Weighted Anderson clusters for the spin-1 Heisenberg trimerized chain

Each cell n ∈ ℤ has spins aₙ, bₙ and cₙ of length 1 (ħ = 1), and

H = Σₙ [aₙ·bₙ + bₙ·cₙ + 2 cₙ·aₙ₊₁].

Bound the ground-state energy per cell, e, by sharing each coupling among its copies in a finite cluster, equally and then optimally.

Gaps and percentage ranges come from the printed, rounded bounds, and the ranges are rounded outwards (lower ends down, upper ends up).

If the translates of K add up to H, then e is at least K's lowest level. All bounds are verified and rounded outwards. On the consecutive sites b₁, c₁, a₂, b₂ (written b₁…b₂), equal shares give

K = a₂·b₂ + b₁·c₁ + 2 c₁·a₂.

For total spin 0, with b₁ + c₁ of length 0, 1 or 2, the matrix is [[−4, 4√3/3, 0], [4√3/3, −3, √15/3], [0, √15/3, −1]]. The sectors of K begin at −6 for total spin 0 (3 multiplets), −5.620 for 1 (6), −4.498 for 2 (6), −1.236 for 3 (3) and 4 for 4 (1). So e ≥ −6.

On a₁…b₂, equal shares give

K = (1/2) (a₁·b₁ + a₂·b₂) + b₁·c₁ + 2 c₁·a₂.

The lowest sectors of K begin at −5.578 for total spin 0 (6 multiplets), −5.882 for 1 (15), −5.145 for 2 (15) and −4.027 for 3 (10). So e ≥ −5.882.

The lowest multiplet has ⟨a₁·b₁⟩ = −1.57 and ⟨a₂·b₂⟩ = −1.12. To first order, moving part of a positive coupling to a copy with a higher mean raises the level. Optimizing and rounding gives

K = 0.25 a₁·b₁ + 0.75 a₂·b₂ + b₁·c₁ + 2 c₁·a₂.

The lowest sectors of K begin at −5.583 for total spin 0, −5.83104 for 1, −5.250 for 2 and −4.212 for 3. So e ≥ −5.832. This cluster's −5.831 in the table below uses the shares before rounding.

Matrix-product states of bond dimension χ give e ≤ −5.450 (χ = 2), −5.599 (χ = 4), −5.698 (χ = 8) and −5.700 (χ = 16 to 48). For 8 of the 16 clusters tried, picked by their results, the table has the lower bound with equal shares, that level's total spin, and the bound with optimized shares. A gap is the distance to −5.700 as a fraction of |e| ≈ 5.700.

cluster | spins | states | equal shares | total spin | gap | optimized | gap | time
b₁…b₂ | 4 | 81 | −6 | 0 | 5.3% | −6 | 5.3% | 0.01 s
a₁…b₂ | 5 | 243 | −5.882 | 1 | 3.2% | −5.831 | 2.3% | 0.03 s
b₁…a₃ | 6 | 729 | −6.013 | 0 | 5.5% | −5.830 | 2.3% | 0.1 s
a₁…a₃ | 7 | 2187 | −5.934 | 1 | 4.1% | −5.775 | 1.3% | 0.1 s
b₁…b₃ | 7 | 2187 | −5.765 | 1 | 1.1% | −5.747 | 0.82% | 0.09 s
c₁…c₃ | 7 | 2187 | −5.934 | 1 | 4.1% | −5.775 | 1.3% | 0.1 s
a₁…b₃ | 8 | 6561 | −5.862 | 0 | 2.8% | −5.747 | 0.82% | 0.3 s
b₁…a₄ | 9 | 19683 | −5.811 | 1 | 1.9% | −5.731 | 0.54% | 1 s

So −5.731 ≤ e ≤ −5.700. The lower bound comes from the row b₁…a₄, whose shares are listed below. The cluster a₁…a₃, which cuts c₀·a₁ on the left and a₃·b₃ on the right, leaves an optimized gap of 0.075, which is 1.6 times the 0.047 of b₁…b₃, which cuts a₁·b₁ on the left and b₃·c₃ on the right. On b₁…b₃ optimizing gains 0.018. With the rest kept equal, reweighting aₙ·bₙ and bₙ·cₙ alone recovers over 99.9% of the unrounded gain; cₙ·aₙ₊₁ alone, under 0.1%.

On b₁…a₄, the rounded shares below, listed from left to right, prove e ≥ −5.731. At the optimum, some state of the lowest level gives all copies of a term one mean. The means are uncertified.

term | copies' means at equal shares | new shares | common mean at the optimum | trial state
aₙ·bₙ | −1.40, −1.41 | 0.51, 0.49 | −1.291 | −1.272
bₙ·cₙ | −1.43, −1.24, −0.96 | 0.21, 0.59, 0.2 | −1.277 | −1.272
cₙ·aₙ₊₁ | −1.48, −1.50, −1.81 | 0.73, 1.1, 0.17 | −1.581 | −1.578

The classical energy is −4, so fluctuations deepen it by 42.5 to 43.3%. Linear spin-wave theory gives −5.5484, above [−5.731, −5.700].

With coupling J on cₙ·aₙ₊₁, the cluster a₁…b₂ has these rounded best shares. The upper bounds use χ ≤ 16.

J | equal-share bound | shares of aₙ·bₙ | e ≥ | e ≤
0.5 | −3.654 | 0.75, 0.25 | −3.621 | −3.536
1 | −4.310 | 0.5, 0.5 | −4.310 | −4.204
3 | −7.630 | 0.25, 0.75 | −7.493 | −7.343
4 | −9.476 | 0.1, 0.9 | −9.228 | −9.089